Blume–Emery–Griffiths model on the stacked honeycomb lattice, with J₁, J₂, J₃, K₁ and D

The infinite stacked honeycomb lattice consists of the integer points (x, y, z) with x − y not divisible by 3, with metric R² = x² + xy + y² + 2z². Each site has a spin S = 0 or ±1, and H = Σ J SᵢSⱼ + Σ K Sᵢ²Sⱼ² + Σ D Sᵢ², counting each pair once, with couplings labelled by symmetry class.

class | R² | example | pairs per site
1 | 1 | (1,0,0) to (0,1,0) | 3/2
2 | 2 | (1,0,0) to (1,0,1) | 1
3 | 3 | (0,1,0) to (1,0,1), Δz = ±1 | 3

Bound the ground-state energy per site, E₀, for (J₁, J₂, J₃, K₁, D) = (−10, −3, 2, 11, −1), (4, 4, 1, 1, 4) and (−20, 10, −10, 15, 22).

With spatial averages Q = ⟨S²⟩, C = ⟨SᵢSⱼ⟩ and X = ⟨Sᵢ²Sⱼ²⟩, the energy per site is E = (3/2)J₁C₁ + J₂C₂ + 3J₃C₃ + (3/2)K₁X₁ + DQ. An inequality that holds in every state of a small cluster can be averaged over all the cluster's symmetry images. That makes it a linear constraint on these moments in any configuration, periodic or not. Below, a, b, c, … are the values on a cluster's sites, in order, and brackets give the classes of their pairs. Each step adds a constraint that the last optimum violates, and minimizes E again. The steps were picked from a wider search, with the final certificate known.

For (−10, −3, 2, 11, −1), E = −Q − 15C₁ − 3C₂ + 6C₃ + (33/2)X₁. Term by term, E ≥ −25 at the moments (Q, C₁, C₂, C₃, X₁) = (1, 1, 1, −1, 0).
On the pair a (1,0,0), b (0,1,0) [in class 1], −ab + a²b² ≥ 0 in all 3² states, so L₁ = −C₁ + X₁ ≥ 0. It was −1 at the last optimum; now linear programming gives E ≥ −10 at (1, 0, 1, −1, 0).
On the sites of L₁, −a² − b² + a²b² ≥ −1 in all 3² states, so L₂ = 1 − 2Q + X₁ ≥ 0. It was −1; now E ≥ −19/2 at (1/2, 0, 1, −1, 0).
On (0,1,0), (1,0,1) [in class 3], a² + b² + 2ab ≥ 0 in all 3² states, so L₃ = Q + C₃ ≥ 0. It was −1/2; now E ≥ −17/2 at (1, 1, 1, −1, 1).
On the right triangle a (1,0,0), b (0,1,0), c (1,0,1) [ab in class 1; ac in 2; bc in 3], the integer N = 2a−b−c has ⟨N⟩ = 0 and ⟨N²⟩ = 6Q − 4C₁ − 4C₂ + 2C₃, so N(N−1) ≥ 0 gives L₄ = 3Q − 2C₁ − 2C₂ + C₃ ≥ 0. It was −2; now E ≥ −11/2 at (1, 1, 0, −1, 1).
On the sites of L₄, (3a−2b−c)(3a−2b−c−1) ≥ 0 gives L₅ = 7Q − 6C₁ − 3C₂ + 2C₃ ≥ 0. It was −1; now E ≥ −21/4 at (3/4, 1/2, 1/4, −3/4, 1/2).
On the sites of L₄, b² + c² − ab − ac + 2bc ≥ 0 in all 3³ states, so L₆ = 2Q − C₁ − C₂ + 2C₃ ≥ 0. It was −3/4; now E ≥ −7/2 at (1/2, 0, 2/3, −1/6, 0).
The certificate is E + 7/2 = 12L₁ + (7/2)L₂ + 3L₆ + X₁, in which no term is negative. From above, a search of periodic cells suggests S = −1 where 2x − 2y + 3z ≡ 1 mod 6; S = +1 for 2; otherwise S = 0 (4-site cell). Per cell SᵢSⱼ sums to 0 over 6, 0 over 4 and −6 over 12 pairs, and the moments are (1/2, 0, 0, −1/2, 0), so E₀ = −7/2.
Relative to the ordering energy (a uniformly random configuration’s energy minus this one’s), 20/3 + 7/2 = 61/6, the gap went 211%, 64%, 59%, 49%, 20%, 17%, 0, and dropping one constraint reopens it to 106% (L₁), 34% (L₂) or 17% (L₆). The simpler choice of S = 0 everywhere has moments (0, 0, 0, 0, 0), so the certificate's nonzero term is L₂ = 1, and it lies (7/2)·1 = 7/2 above the lower bound.

For (4, 4, 1, 1, 4), E = 4Q + 6C₁ + 4C₂ + 3C₃ + (3/2)X₁. With L₁ to L₆, E ≥ −10 at (0, −1, −1, 0, 0).
On (1,0,0), (1,0,1) [in class 2], a² + b² + 2ab ≥ 0 in all 3² states, so L₇ = Q + C₂ ≥ 0. It was −1; now E ≥ −15/2 at (1/2, −1, −1/2, −1/2, 0).
On the sites of L₁, ab + a²b² ≥ 0 in all 3² states, so L₈ = C₁ + X₁ ≥ 0. It was −1, but (1, −1, −1, −1, 1) still reaches −15/2.
On the sites of L₄, a² + b² + ab + ac + bc − a²b² ≥ 0 in all 3³ states, so L₉ = 2Q + C₁ + C₂ + C₃ − X₁ ≥ 0. It was −2; now E ≥ −3/2 at (1/2, 0, −1/2, −1/2, 0).
The certificate is E + 3/2 = (3/2)L₂ + L₇ + 3L₈ + 3L₉. Take S = −1 where 2x − 2y + 3z ≡ 1, 2 mod 6; otherwise S = +1 (4-site cell). Per cell SᵢSⱼ sums to −6 over 6, −4 over 4 and 12 over 12 pairs, and the moments are (1, −1, −1, 1, 1), so E₀ = −3/2.
Relative to the ordering energy, 10/3 + 3/2 = 29/6, the gap went 176%, 124%, 124%, 0, and dropping one constraint reopens it to 31% (L₂), 10% (L₇), 62% (L₈) or 124% (L₉). The simpler choice of S = 0 everywhere has moments (0, 0, 0, 0, 0), so the certificate's nonzero term is L₂ = 1, and it lies (3/2)·1 = 3/2 above the lower bound.

For (−20, 10, −10, 15, 22), E = 22Q − 30C₁ + 10C₂ − 30C₃ + (45/2)X₁. With L₁ to L₉, E ≥ −327/10 at (2/5, 1, −2/5, 1, 1).
On the sites of L₃, (a−b)(a−b−1) ≥ 0 gives L₁₀ = Q − C₃ ≥ 0. It was −3/5; now E ≥ −51/2 at (1, 1, −1, 1, 1).
On the sites of L₄, (a−3b+2c)(a−3b+2c−1) ≥ 0 gives L₁₁ = 7Q − 3C₁ + 2C₂ − 6C₃ ≥ 0. It was −4; now E ≥ −13/2 at (1/2, 0, −1/2, 5/12, 0).
On the sites of L₄, b² + c² − ab + ac − 2bc ≥ 0 in all 3³ states, so L₁₂ = 2Q − C₁ + C₂ − 2C₃ ≥ 0. It was −1/3; now E ≥ −11/2 at (1, 1, 1, 1, 1).
The certificate is E + 11/2 = 20L₁ + (5/2)L₂ + 7L₁₀ + 10L₁₂ + 3(1 − C₃). Take S = −1 everywhere. Per cell SᵢSⱼ sums to 3 over 3, 2 over 2 and 6 over 6 pairs, which matches the optimum, so E₀ = −11/2.
Relative to the ordering energy, 74/3 + 11/2 = 181/6, the gap went 90%, 66%, 3.3%, 0, and dropping one constraint reopens it to 28% (L₁), 8.3% (L₂), 3.3% (L₁₀) or 3.3% (L₁₂). For general couplings the multipliers are (−3J₁ − 2J₂)/2 on L₁, (3J₁ + 2J₂ + 3K₁)/2 on L₂, 3J₁ + 3K₁ + D on L₁₀, J₂ on L₁₂ and −3J₁ − 2J₂ − 3J₃ − 3K₁ − D on (1 − C₃). Varying K₁ alone, the proof holds for 40/3 ≤ K₁ ≤ 16.

The searches whose results were kept took 0.05 s, with candidate clusters and inequalities already listed.